Ground-state bootstrap of a Fermi–Pasta–Ulam–Tsingou chain with fixed ends

On the whole of ℝ³, with ħ = 1, H = ½(p_x² + p_y² + p_z²) + V and
  V = [x² + (y − x)² + (z − y)² + z²] + [x⁴ + (y − x)⁴ + (z − y)⁴ + z⁴] + 0.5y².
Bound the ground energy E₀ on both sides.

Bounds, including derived ones, are rounded outwards (lower ones down, upper ones up). Widths, growth factors and percentages come from the printed numbers, and keep two significant digits.

Expanded, V = 2x⁴ − 4x³y + 6x²y² − 4xy³ + 2y⁴ − 4y³z + 6y²z² − 4yz³ + 2z⁴ + 2x² − 2xy + 2.5y² − 2yz + 2z². The ground state is invariant under (x, y, z) → (−x, −y, −z) and (x, z) → (z, x). The partial derivatives of V are
  V_x = 8x³ − 12x²y + 12xy² − 4y³ + 4x − 2y
  V_y = −4x³ + 12x²y − 12xy² + 8y³ − 12y²z + 12yz² − 4z³ − 2x + 5y − 2z
  V_z = −4y³ + 12y²z − 12yz² + 8z³ − 2y + 4z
Stationarity, ⟨[H, O]⟩ = 0, gives
  O = xp_x: ⟨p_x²⟩ = 8⟨x⁴⟩ − 12⟨x³y⟩ + 12⟨x²y²⟩ − 4⟨xy³⟩ + 4⟨x²⟩ − 2⟨xy⟩
  O = yp_y: ⟨p_y²⟩ = −4⟨x³y⟩ + 12⟨x²y²⟩ − 12⟨xy³⟩ + 8⟨y⁴⟩ − 12⟨y³z⟩ + 12⟨y²z²⟩ − 4⟨yz³⟩ − 2⟨xy⟩ + 5⟨y²⟩ − 2⟨yz⟩
  O = xp_y − yp_x: −4⟨x⁴⟩ + 4⟨x³y⟩ − 4⟨xy³⟩ − 12⟨xy²z⟩ + 12⟨xyz²⟩ − 4⟨xz³⟩ + 4⟨y⁴⟩ − 2⟨x²⟩ + ⟨xy⟩ − 2⟨xz⟩ + 2⟨y²⟩ = 0
  O = yp_z − zp_y: 4⟨x³z⟩ − 12⟨x²yz⟩ + 12⟨xy²z⟩ − 4⟨y⁴⟩ + 4⟨y³z⟩ − 4⟨yz³⟩ + 4⟨z⁴⟩ + 2⟨xz⟩ − 2⟨y²⟩ − ⟨yz⟩ + 2⟨z²⟩ = 0
So E₀ = ⟨ε⟩, with ε = 6x⁴ − 12x³y + 18x²y² − 12xy³ + 6y⁴ − 12y³z + 18y²z² − 12yz³ + 6z⁴ + 4x² − 4xy + 5y² − 4yz + 4z².

Every state has ⟨O†O⟩ ≥ 0, and the ground state also has ⟨O†[H, O]⟩ ≥ 0, as O cannot lower its energy. For O = ∂_x + W, with a polynomial W, these are ⟨P⟩ ≥ 0 and ⟨N⟩ ≥ 0, where
  P = xV_x + W² − W_x, N = ½V_xx − 2WV_x + 0.5|∇W|², and likewise in the other variables.

From below:
  O = ∂_x + 2.4x − 0.7y − 0.1z: P₁ = 8x⁴ − 12x³y + 12x²y² − 4xy³ + 9.76x² − 5.36xy − 0.48xz + 0.49y² + 0.14yz + 0.01z² − 2.4
  O = ∂_y − 0.7x + 2.6y − 0.7z: P₂ = −4x³y + 12x²y² − 12xy³ + 8y⁴ − 12y³z + 12y²z² − 4yz³ + 0.49x² − 5.64xy + 0.98xz + 11.76y² − 5.64yz + 0.49z² − 2.6
  O = ∂_z − 0.1x − 0.7y + 2.4z: P₃ = −4y³z + 12y²z² − 12yz³ + 8z⁴ + 0.01x² + 0.14xy − 0.48xz + 0.49y² − 5.36yz + 9.76z² − 2.4
  ε − 0.5P₁ − 0.5P₂ − 0.5P₃ = 2x⁴ − 4x³y + 6x²y² − 4xy³ + 2y⁴ − 4y³z + 6y²z² − 4yz³ + 2z⁴ − 1.13x² + 1.43xy − 0.01xz − 1.37y² + 1.43yz − 1.13z² + 3.7
This equals 3.34 + vᵀGv, where the positive pivots of G's Gaussian elimination show that it is a sum of squares:
  v = (z², yz, y², xz, xy, x², 1), G = [2, −2, 1.03, 0, −0.172, −0.074, −0.565; −2, 3.94, −2, 0.172, 0.18, −0.172, 0.715; 1.03, −2, 2, −0.18, −2, 1.03, −0.685; 0, 0.172, −0.18, 0.148, 0.172, 0, −0.005; −0.172, 0.18, −2, 0.172, 3.94, −2, 0.715; −0.074, −0.172, 1.03, 0, −2, 2, −0.565; −0.565, 0.715, −0.685, −0.005, 0.715, −0.565, 0.36], pivots ≈ 2.0, 1.9, 0.98, 0.12, 0.23, 0.84, 0.017
Hence E₀ ≥ 3.34.

From above:
  O = ∂_x + 3.6x − 0.2y − 0.1z: N₄ = −57.6x⁴ + 89.6x³y + 1.6x³z − 91.2x²y² − 2.4x²yz + 33.6xy³ + 2.4xy²z − 1.6y⁴ − 0.8y³z − 16.8x² + 4xy + 0.8xz + 5.2y² − 0.4yz + 8.505
  O = ∂_y − 0.2x + 3.7y − 0.2z: N₅ = −1.6x⁴ + 34.4x³y − 1.6x³z − 93.6x²y² + 4.8x²yz + 92xy³ − 9.6xy²z + 4.8xyz² − 1.6xz³ − 59.2y⁴ + 92y³z − 93.6y²z² + 34.4yz³ − 1.6z⁴ + 5.2x² + 4.8xy − 1.6xz − 25y² + 4.8yz + 5.2z² + 9.385
  O = ∂_z − 0.1x − 0.2y + 3.6z: N₆ = −0.8xy³ + 2.4xy²z − 2.4xyz² + 1.6xz³ − 1.6y⁴ + 33.6y³z − 91.2y²z² + 89.6yz³ − 57.6z⁴ − 0.4xy + 0.8xz + 5.2y² + 4yz − 16.8z² + 8.505
  −ε − 0.16N₄ − 0.16N₅ − 0.16N₆ = 3.472x⁴ − 7.84x³y + 11.568x²y² − 0.384x²yz − 7.968xy³ + 0.768xy²z − 0.384xyz² + 3.984y⁴ − 7.968y³z + 11.568y²z² − 7.84yz³ + 3.472z⁴ − 2.144x² + 2.656xy − 2.664y² + 2.656yz − 2.144z² − 4.2232
This equals −5.05 + vᵀGv:
  v = (z², yz, y², xy, x², 1), G = [3.472, −3.92, 1.9, −0.192, 0, −1.072; −3.92, 7.768, −3.984, 0.384, −0.192, 1.328; 1.9, −3.984, 3.984, −3.984, 1.9, −1.332; −0.192, 0.384, −3.984, 7.768, −3.92, 1.328; 0, −0.192, 1.9, −3.92, 3.472, −1.072; −1.072, 1.328, −1.332, 1.328, −1.072, 0.8268], pivots ≈ 3.5, 3.3, 1.9, 0.33, 1.3, 0.033
Hence E₀ ≤ 5.05.

Give weight 1 to x, y and z and weight 2 to each momentum. Both conditions, for all O up to a total weight, and stationarity, for products of two such O, form a semidefinite program in the moments. Its least and greatest ⟨H⟩ bound E₀, and its duals are checked exactly. The width between the bounds is relative to the zero-point energy, E₀ − min V ≈ 3.86.

constraints | free moments | lower | upper | width | seconds
⟨V⟩ with position moments only | 13 | 0 | none | — | 0.02
weight 2, without ⟨O†[H, O]⟩ ≥ 0 | 12 | 3.38 | none | — | 0.03
weight 2 (13 operators) | 12 | 3.38 | 4.65 | 0.33 | 0.07
weight 3 (32 operators) | 32 | 3.8583 | 3.889 | 0.0080 | 0.2
weight 4 (71 operators) | 65 | 3.8601498 | 3.86036 | 5.4×10⁻⁵ | 0.7
weight 5 (140 operators) | 129 | 3.86015663 | 3.86015681 | 4.7×10⁻⁸ | 7

Trial states give E₀ ≤ 4.13 (Hartree product) and E₀ ≤ 3.86015665 (24 oscillator states a variable). The bootstrap's upper bound passes the first at weight 3.

With constraints left out at weight 4, each bound's distance from the opposite end of the best interval, [3.86015663, 3.86015665], grows by the factor in brackets:

restriction | lower | upper
momenta appear in no product | 3.8531 (×1000) | 4.45 (×2900)
no product of two momenta | 3.860068 (×13) | 3.86039 (×1.1)
no O above weight 2 mixes variables | 3.71 (×22000) | 4.10 (×1200)
⟨O†O⟩ only without momenta | 3.70 (×23000) | 3.906 (×230)
no O of weight 4 acts on y | 3.85968 (×70) | 3.871 (×53)

The same constraints bound other means. The further columns are uncertified.

mean of | certified at weight 4 | a loose optimum at weight 2, without ⟨O†[H, O]⟩ ≥ 0 | Hartree product state
x² | [0.19108, 0.19115] | 0.2300 | 0.16
y² | [0.19457, 0.19465] | 0.23 | 0.14
xy | [0.05952, 0.05957] | 0.069 | 0 within 10⁻⁴
xz | [0.02563, 0.02569] | 0.030 | 0 within 10⁻⁴
x⁴ | [0.10438, 0.10445] | 0.05436 | 0.076
p_x² | [1.45868, 1.45888] | 1.20 | 1.54

The loose optimum has ⟨x⁴⟩/⟨x²⟩² = 1.03, while the true ratio is in [2.856, 2.861]. O = 0.82x + y + 0.82z − 0.03x³ − 0.04x²y − 0.01x²z − 0.01xz² − 0.04yz² − 0.03z³ has zero mean, ⟨O[H, O]⟩ ≤ 1.1192 and ⟨O²⟩ ≥ 0.651, so E₁ − E₀ ≤ 1.720 (diagonalization gives 1.719). A Gaussian with variances 0.16, 0.14 and 0.16 gives E₀ ≤ 4.139, above the best upper bound by 7.2% of the zero-point energy.